Consistent marginals for the spin-(3/2, ½) compass–Heisenberg comb with biquadratic exchange

Each cell n ∈ ℤ has spins aₙ and bₙ of lengths 3/2 and ½ (ħ = 1), and

H = Σₙ [aₙ·aₙ₊₁ − 2 (aˣₙaˣₙ₊₁ + aᶻₙbᶻₙ) − aₙ·bₙ − 0.1 (aₙ·aₙ₊₁)²].

Bound the ground-state energy per cell, e, by requiring a cluster's density matrix to look translation invariant.

Gaps and percentages come from the printed, rounded numbers, unless stated otherwise.

On the consecutive sites a₁, b₁, a₂, b₂, a₃ (written a₁…a₃), sharing each term equally among its copies gives

K = (1/2) (a₁·a₂ + a₂·a₃) − aˣ₁aˣ₂ − aˣ₂aˣ₃ − (1/2) (a₁·b₁ + a₂·b₂) − aᶻ₁bᶻ₁ − aᶻ₂bᶻ₂ − (1/20) [(a₁·a₂)² + (a₂·a₃)²],

whose translates add up to H. The sectors of K begin at −5.280124 for even parity of the number of steps down from all spins up and −5.280124 for odd. So e ≥ −5.28013 (bounds are verified and rounded outwards). Averaged over translations, the true state has the same reduced density matrix (marginal) on a₁b₁a₂ and a₂b₂a₃, and minimizing ⟨K⟩ under that condition raises the bound to −5.27106. To see what matters, each row below requires one more operator to have the same mean on all its copies in the cluster. Each was picked for its gain and simplicity, from up to 13 tried at that step.

operator | copies' means in the previous optimal density matrix | e ≥ | part of the full gain so far | lost if only this row is dropped (from unrounded values)
(aᶻₙ)² | 2.225, 2.199, 2.204 | −5.27402 | 67% | 54%
(aˣₙ)² | 0.698, 0.717, 0.685 | −5.27336 | 75% | 13%
aˣₙbˣₙ | −0.012, −0.005 | −5.27329 | 75% | 0.8%
aᶻₙ(aᶻₙ₊₁)³ | −4.934, −4.932 | −5.27313 | 77% | 12%
(aᶻₙ)³aᶻₙ₊₁ | −4.929, −4.934 | −5.27186 | 91% | 15%
(aˣₙ)²(aᶻₙ₊₁)² | 1.554, 1.556 | −5.27178 | 92% | 0.8%
bˣₙaˣₙ₊₁ | −0.007, −0.012 | −5.27171 | 93% | 0.7%

The multipliers of these conditions add terms that cancel between translates. Rounded, they give the certificate

K′ = 0.5 a₁·a₂ + 0.5 a₂·a₃ − aˣ₁aˣ₂ − aˣ₂aˣ₃ − 0.5 a₁·b₁ − 0.5 a₂·b₂ − aᶻ₁bᶻ₁ − aᶻ₂bᶻ₂ − 0.05 (a₁·a₂)² − 0.05 (a₂·a₃)² + 0.79 (aᶻ₁)² − 1.04 (aᶻ₂)² + 0.25 (aᶻ₃)² + 0.08 (aˣ₁)² − 0.08 (aˣ₃)² − 0.02 aˣ₁bˣ₁ + 0.02 aˣ₂bˣ₂ − 0.4 aᶻ₁(aᶻ₂)³ + 0.4 aᶻ₂(aᶻ₃)³ + 0.43 (aᶻ₁)³aᶻ₂ − 0.43 (aᶻ₂)³aᶻ₃ − 0.06 (aˣ₁)²(aᶻ₂)² + 0.06 (aˣ₂)²(aᶻ₃)² + 0.03 bˣ₁aˣ₂ − 0.03 bˣ₂aˣ₃.

The sectors of K′ begin at −5.271731 for even parity and −5.271731 for odd. So e ≥ −5.27174. The last row's −5.27171 uses the multipliers before rounding, and the full −5.27106 uses all the conditions, in separate certificates.

Matrix-product states of bond dimension χ give e ≤ −5.252 (χ = 2) and −5.259 (χ = 4 to 32). The best product state found has −5.2313, so the correlation energy is about 0.0277. The table's three lower bounds impose no condition, equal means for the terms of H, and equal marginals. The gap from the third to −5.259 is given relative to the correlation energy.

best cluster tried of each length | states | no condition | terms of H | marginals | gap | time
a₁b₁a₂ | 32 | −5.322 | −5.322 | −5.319 | 217% | 0.03 s
a₁…b₂ | 64 | −5.319 | −5.319 | −5.319 | 217% | 0.04 s
a₁…a₃ | 256 | −5.28013 | −5.275 | −5.27106 | 44% | 0.6 s
a₁…b₃ | 512 | −5.280 | −5.275 | −5.271 | 43% | 4 s

Hence −5.271 ≤ e ≤ −5.259. The lower bound comes from the marginals on a₁…b₃, by a separate certificate that is not printed. On a₁…b₃, operators outside H close 25% of the gap left at −5.275.

uncertified mean (a selection) | optimum on 5 spins | on 6 | trial state
aₙ·aₙ₊₁ | −2.472 | −2.470 | −2.405
aˣₙaˣₙ₊₁ | −0.113 | −0.112 | −0.082
aₙ·bₙ | 0.744 | 0.744 | 0.747
aᶻₙbᶻₙ | 0.739 | 0.740 | 0.744
(aₙ·aₙ₊₁)² | 8.024 | 8.018 | 7.837
(aᶻₙ)² | 2.215 | 2.215 | 2.231
(aˣₙ)² | 0.708 | 0.709 | 0.720
aˣₙbˣₙ | −0.008 | −0.007 | −0.005

The optimum has entropy 1.00 bits on a₁…a₃ but 1.13 on a₁b₁a₂, a drop that no translation-invariant state can have. On a₁…b₃ the drop is 1.1 bits.

With coefficient g on O = (aₙ·aₙ₊₁)², equal marginals within a₁…a₃ and freshly optimized trial states with χ ≤ 16 give:

g | e ≥ | e ≤ | product state | gap | ⟨O⟩ at the optimum | in the trial state
−0.05 | −4.8768 | −4.8733 | −4.8656 | 45% | 7.732 | 7.609
−0.1 | −5.27106 | −5.259 | −5.2313 | 44% | 8.024 | 7.837
−0.15 | −5.678 | −5.656 | −5.597 | 37% | 8.235 | 8.019
−0.2 | −6.094 | −6.061 | −5.962 | 33% | 8.393 | 8.168
−0.3 | −6.945 | −6.889 | −6.694 | 29% | 8.613 | 8.396